Temple and Schur bounds for Cu₃Cr as an open chain of 4

Sites 1, 2, 3 are Cu²⁺ (s = 1/2); site 4 is Cr³⁺ (s = 3/2). H = Σ J Sᵢ·Sⱼ over 3 bonds (model values, cm⁻¹):
J = 30 on 1–2, 2–3
J = 11 on 3–4
Bound E(S), the lowest energy of total spin S, and find the ground state's spin.

Bounds are rounded outwards (lower ones down, upper ones up), and the terms of Schur's sum are rounded up. Errors and differences come from the printed numbers.

With S(…) summing spins, H is H₀ = 30 S₁·S₂ + 11 S(1,2,4)·S₃ plus V = −11 S₁·S₃ + 19 S₂·S₃. If S(1,2) and S(1,2,4) have spins a and b, H₀ has Kambe's levels ε = 15 a(a+1) − 5.5 b(b+1) + 5.5 S(S+1) − 26.625. Piece by piece,
  −11 S₁·S₃ ≥ −11×(1/2)×(1/2) = −2.75
  19 S₂·S₃ ≥ −19×(1/2)×(1/2 + 1) = −14.25
So V ≥ −2.75 − 14.25 = −17.

By Weyl, a sector's nth level is at least its nth ε − 17; ρ is this bound for n = 2. Its first Kambe state has ⟨H⟩ = η ≥ E, where each bond of V adds J × projection factors × the dot product of the groups it joins. V's squared elements w to other states follow from 6j symbols, and only nonzero ones are listed. Temple gives E ≥ η − Σw/(ρ − η) if η < ρ. The Schur complement gives E ≥ L if L < ρ and Σ w/(ε − 17 − L) ≤ η − L.

S = 1, 3 multiplets: (a, b) = (0, 3/2) at ε = −36.25, (1, 3/2) at −6.25, (1, 1/2) at 10.25.
  η = −36.25 + 0 + 0 = −36.25, and ρ = −23.25.
  To (1, 3/2) at −6.25: w = (−11 − 19)²×5/48 = 93.75
  To (1, 1/2) at 10.25: w = (−11 − 19)²×1/12 = 75
  Temple: E ≥ −36.25 − 168.75/13 ≥ −49.24.
  Schur: L = −43.06 works, as 93.75/19.81 + 75/36.31 ≤ 4.733 + 2.066 = 6.799 ≤ 6.81.

S = 2, 3 multiplets: (a, b) = (0, 3/2) at ε = −14.25, (1, 5/2) at −11.75, (1, 3/2) at 15.75.
  η = −14.25 + 0 + 0 = −14.25, and ρ = −28.75.
  To (1, 5/2) at −11.75: w = (−11 − 19)²×3/20 = 135
  To (1, 3/2) at 15.75: w = (−11 − 19)²×3/80 = 33.75
  Temple fails, as η ≥ ρ.
  Schur: L = −35.44 works, as 135/6.69 + 33.75/34.19 ≤ 20.18 + 0.988 = 21.168 ≤ 21.19. Weyl's −31.25 is better.

S = 0, 1 multiplet: (a, b) = (1, 1/2) at ε = −0.75.
  η = −0.75 − 11×(−1/3)×(−3/4) + 19×(−1/3)×(−3/4) = 1.25, which is E.

Diagonalization certifies −40.875 ≤ E(1) ≤ −40.874. Errors from that upper end, relative to η − E ≈ −36.25 + 40.874 = 4.624, with Schur and Ritz keeping the lowest Kambe states exactly:
  Weyl: ≥ −53.25 (268%)
  Temple: ≥ −49.24 (181%)
  1 state: ≥ −43.06 (47%), ≤ −36.25 (100%)
  2 states: ≥ −41.62 (16%), ≤ −39.21 (36%)
With the true second level, about −4.63, in place of ρ, Temple's formula would give −36.25 − 168.75/31.62 ≈ −41.59, an error of 15%.

For other spins Weyl gives E(3) ≥ 4.25 from (1, 5/2). So S = 1 is lowest, by between −31.25 + 40.874 = 9.624 and −14.25 + 40.875 = 26.625 cm⁻¹.